Casimir inequalities for a spin-½ Heisenberg branched chain with four sites and one pendant spin per cell

Each cell n ∈ ℤ has spins aₙ, bₙ, cₙ and dₙ of length ½ (ħ = 1), and

H = Σₙ [2 (aₙ·bₙ + aₙ·cₙ + cₙ·aₙ₊₁) + bₙ·dₙ].

Bound the ground-state energy per cell, e, in exact rationals by adding angular momenta.

Bounds and percentage ranges are rounded outwards (lower ends down, upper ends up). The gap and percentages come from the printed bounds.

Averaged over n, let x = ⟨aₙ·bₙ⟩, y = ⟨aₙ·cₙ + cₙ·aₙ₊₁⟩/2 and z = ⟨bₙ·dₙ⟩, so that e = 2x + 4y + z. A block here is two groups of spins, with one coupling inside each and one between them. The pairs in a group of total length A add up to [A(A + 1) − Σs(s + 1)]/2, and groups of lengths A ≥ B have a scalar product in [−B(A + 1), AB]. A block's lowest level, averaged over its images under the lattice's symmetries, is a linear inequality on the means, and a linear program combines these.

Single bonds give x ≥ −3/4, y ≥ −3/4 and z ≥ −3/4, so e ≥ −3/2 − 3 − 3/4 = −21/4 = −5.25.

Blocks of three spins:
- a₁·(b₁ + c₁) ≥ −½×(1 + 1), so x + y ≥ −1 (the last optimum had −3/2).
- b₁·(a₁ + d₁) ≥ −½×(1 + 1), so x + z ≥ −1 (was −3/2).
- c₁·(a₁ + a₂) ≥ −½×(1 + 1), so y ≥ −1/2 (was −3/4).
Then e = (x + y) + (x + z) + 3y ≥ −1 − 1 − 3/2 = −7/2 = −3.5. An optimal point is x = −1/2, y = −1/2, z = −1/2.

Blocks of four spins:
- a₂·(c₁ + b₂ + c₂) ≥ −½×(3/2 + 1), so x + 2y ≥ −5/4 (was −3/2).
Then e = (x + 2y) + (x + z) + 2y ≥ −5/4 − 1 − 1 = −13/4 = −3.25. An optimal point is x = −1/4, y = −1/2, z = −3/4. Such blocks of five or six gain nothing in x, y and z alone.

All two-group blocks of up to six among seven consecutive spins (ordered a₁, b₁, c₁, d₁, a₂, …), with 18 unknowns, stay at −13/4.

From above, take products of blocks in which two groups at full length are coupled to their least total spin. The projection theorem gives the moments, and a bond between blocks has their product. Periods of 1 and 2 cells were searched.
- Single spins, repeated every cell: point a₁, d₁ up and b₁, c₁ down. Then x = −1/4, y = −1/4 and z = −1/4, so e ≤ −7/4 = −1.75.
- Pairs, repeated every cell: couple a₁ with c₁ to a singlet, so that ⟨a₁·c₁⟩ = −3/4; likewise b₁ with d₁. Then x = 0, y = (−3/4 + 0)/2 = −3/8 and z = −3/4, so e ≤ −9/4 = −2.25.
- Up to five spins, repeated every cell: couple a₁ + d₁ (spin 1) with b₁ + c₁ (spin 1) to a singlet, so that, for example, ⟨a₁·b₁⟩ = −1/2. Then x = −1/2, y = (−1/2 + 0)/2 = −1/4 and z = −1/2, so e ≤ −5/2 = −2.5.

Numerically, weighted clusters of 13 spins certify e ≥ −2.922 (0.5 s for the best cluster tried), and a matrix-product state of bond dimension 32 certifies e ≤ −2.866 (1 s). The gap between the rational bounds −13/4 and −5/2 is 0.750, about 26% of |e| ≈ 2.866. By the numerical bounds, the rational lower bound's own error is 43 to 52% of that gap.

The matrix-product state has x = −0.352, y = −0.392 and z = −0.593 (uncertified). Its excess over −13/4 is the sum of each inequality's slack times its multiplier:

inequality | slack | multiplier | product
x + 2y ≥ −5/4 | 0.114 | 1 | 0.114
x + z ≥ −1 | 0.055 | 1 | 0.055
y ≥ −1/2 | 0.108 | 2 | 0.216

These products, from the rounded means, add up to 0.385.